Heisenberg network of seven spins with a mode that reaches one spin

With Pauli matrices X, Y, Z, and no cut-off on the quanta, whose energy is the unit,
H = h + a†a + gV(a + a†), g = 2,
h = 0.5(Z₁ + Z₂ + Z₃ + Z₄ + Z₅ + Z₆ + Z₇) + X₁X₂ + Y₁Y₂ + Z₁Z₂ + X₂X₃ + Y₂Y₃ + Z₂Z₃ + X₂X₇ + Y₂Y₇ + Z₂Z₇ + X₃X₄ + Y₃Y₄ + Z₃Z₄ + X₃X₆ + Y₃Y₆ + Z₃Z₆ + X₃X₇ + Y₃Y₇ + Z₃Z₇ + X₄X₅ + Y₄Y₅ + Z₄Z₅ + X₅X₆ + Y₅Y₆ + Z₅Z₆,
V = Z₃.
Enclose the lowest energy E.

Bounds are rounded outwards (lower ones down, upper ones up). Gaps come from the printed numbers.

h has the lowest level −12.883. With |A|² = A†A, dropping |a + gV|² leaves h − 4V² ≥ −16.883, where
V² = 1.
The bound ignores the commutators
C = [h, V] = −2i(X₂Y₃ − Y₂X₃ − X₃Y₄ + Y₃X₄ − X₃Y₆ + Y₃X₆ − X₃Y₇ + Y₃X₇),
D = [V, C] = −4(X₂X₃ + Y₂Y₃ + X₃X₄ + Y₃Y₄ + X₃X₆ + Y₃Y₆ + X₃X₇ + Y₃Y₇),
C†C = 32 − 8(Z₂Z₃ − X₂X₄ − Y₂Y₄ − X₂X₆ − Y₂Y₆ − X₂X₇ − Y₂Y₇ + Z₃Z₄ + Z₃Z₆ + Z₃Z₇ − X₄X₆ − Y₄Y₆ − X₄X₇ − Y₄Y₇ − X₆X₇ − Y₆Y₇).

Eigenstates have ⟨[H, Va]⟩ = ⟨(C − V)a − gV²⟩ = 0. Adding cg times this and its adjoint turns the square into |a + g(1 − c)V − gcC|², and leaves h − g²[(1 + c²)V² − c(1 − c)D + c²C†C]. Its lowest level, a lower bound on E for any c, is at least −16.019 at c = 0.02, −15.684 at 0.03, −15.248 at 0.05, −17.330 at 0.1 and −23.161 at 0.15 (near the best of eleven values tried, 50 ms in all). For c = 0.05 the operator is
h − 4.01V² + 0.19D − 0.01C†C = −4.33 + 0.5(Z₁ + Z₂ + Z₃ + Z₄ + Z₅ + Z₆ + Z₇) + X₁X₂ + Y₁Y₂ + Z₁Z₂ + Z₂Z₇ + X₄X₅ + Y₄Y₅ + Z₄Z₅ + X₅X₆ + Y₅Y₆ + Z₅Z₆ + 0.24(X₂X₃ + Y₂Y₃ + X₃X₄ + Y₃Y₄ + X₃X₆ + Y₃Y₆ + X₃X₇ + Y₃Y₇) + 1.08(Z₂Z₃ + Z₃Z₄ + Z₃Z₆ + Z₃Z₇) − 0.08(X₂X₄ + Y₂Y₄ + X₂X₆ + Y₂Y₆ + X₄X₆ + Y₄Y₆ + X₄X₇ + Y₄Y₇ + X₆X₇ + Y₆Y₇) + 0.92(X₂X₇ + Y₂Y₇).

The adiabatic bound works with the coordinate q = (a + a†)/2 instead. The zero-point energy of an oscillator of frequency κ gives a†a ≥ (1 − κ²)q² − (1 − κ)/2, and what is left can be minimized at each q. The lowest level of h + 4qV is concave in q, so it lies above its chords, and its slope is at most 4 in size. At q = −2.4, −2, …, 2.4 it is at least −20.549, −19.026, −17.533, −16.088, −14.735, −13.577, −12.883, −13.063, −14.009, −15.298, −16.724, −18.213, −19.737. With κ = 0.05 the worst piece is −11.561 + 3.7325q + 0.9975q² − 0.475, at q ≈ −1.871, so E ≥ −15.528. A finer and wider grid gives −15.524 at κ = 0.05, and a coherent state at q = −1.9 gives E ≤ −15.039.

Ritz gives −13.543 with 1 quantum, −14.010 with 2, −14.640 with 4, −15.034 with 8 and −15.0691392 with 16. From below, E ≥ x if every 128×128 pivot Fₙ = h + n − x − (n + 1)g²VFₙ₊₁⁻¹V is positive, where a completed square shows Fₙ ≥ n/2 for large n. With that and Ritz at 37 quanta, E is in [−15.0691430, −15.0691429] (0.7 s). Relative to the shift from h's level (≈ 2.19) the gaps are 83% (square), 8.2% (commutator) and 21% (adiabatic).

uncertified means | h | D | C†C
lowest level at c = 0 | −12.88 | 12.45 | 49.03
at c = 0.05 | −12.40 | 8.57 | 46.87
Ritz state, with ⟨a†a⟩ ≈ 3.4 | −11.57 | 4.97 | 48.19

As g varies, with the lower bounds on the left:
g | square | commutator (c) | adiabatic (κ) | E | coherent state
0.5 | −13.133 | −12.980 (0.1) | −13.033 (0.82) | [−12.932, −12.931] | −12.893
1 | −13.883 | −13.293 (0.1) | −13.343 (0.45) | [−13.120, −13.119] | −12.989
1.5 | −15.133 | −14.016 (0.1) | −14.085 (0.15) | [−13.704, −13.703] | −13.622
2 | −16.883 | −15.248 (0.05) | −15.524 (0.05) | [−15.070, −15.069] | −15.039
3 | −21.883 | −19.860 (0.03) | −20.243 (0.05) | [−19.753, −19.752] | −19.743
4 | −28.883 | −27.108 (0.02) | −27.127 (0) | [−26.630, −26.629] | −26.626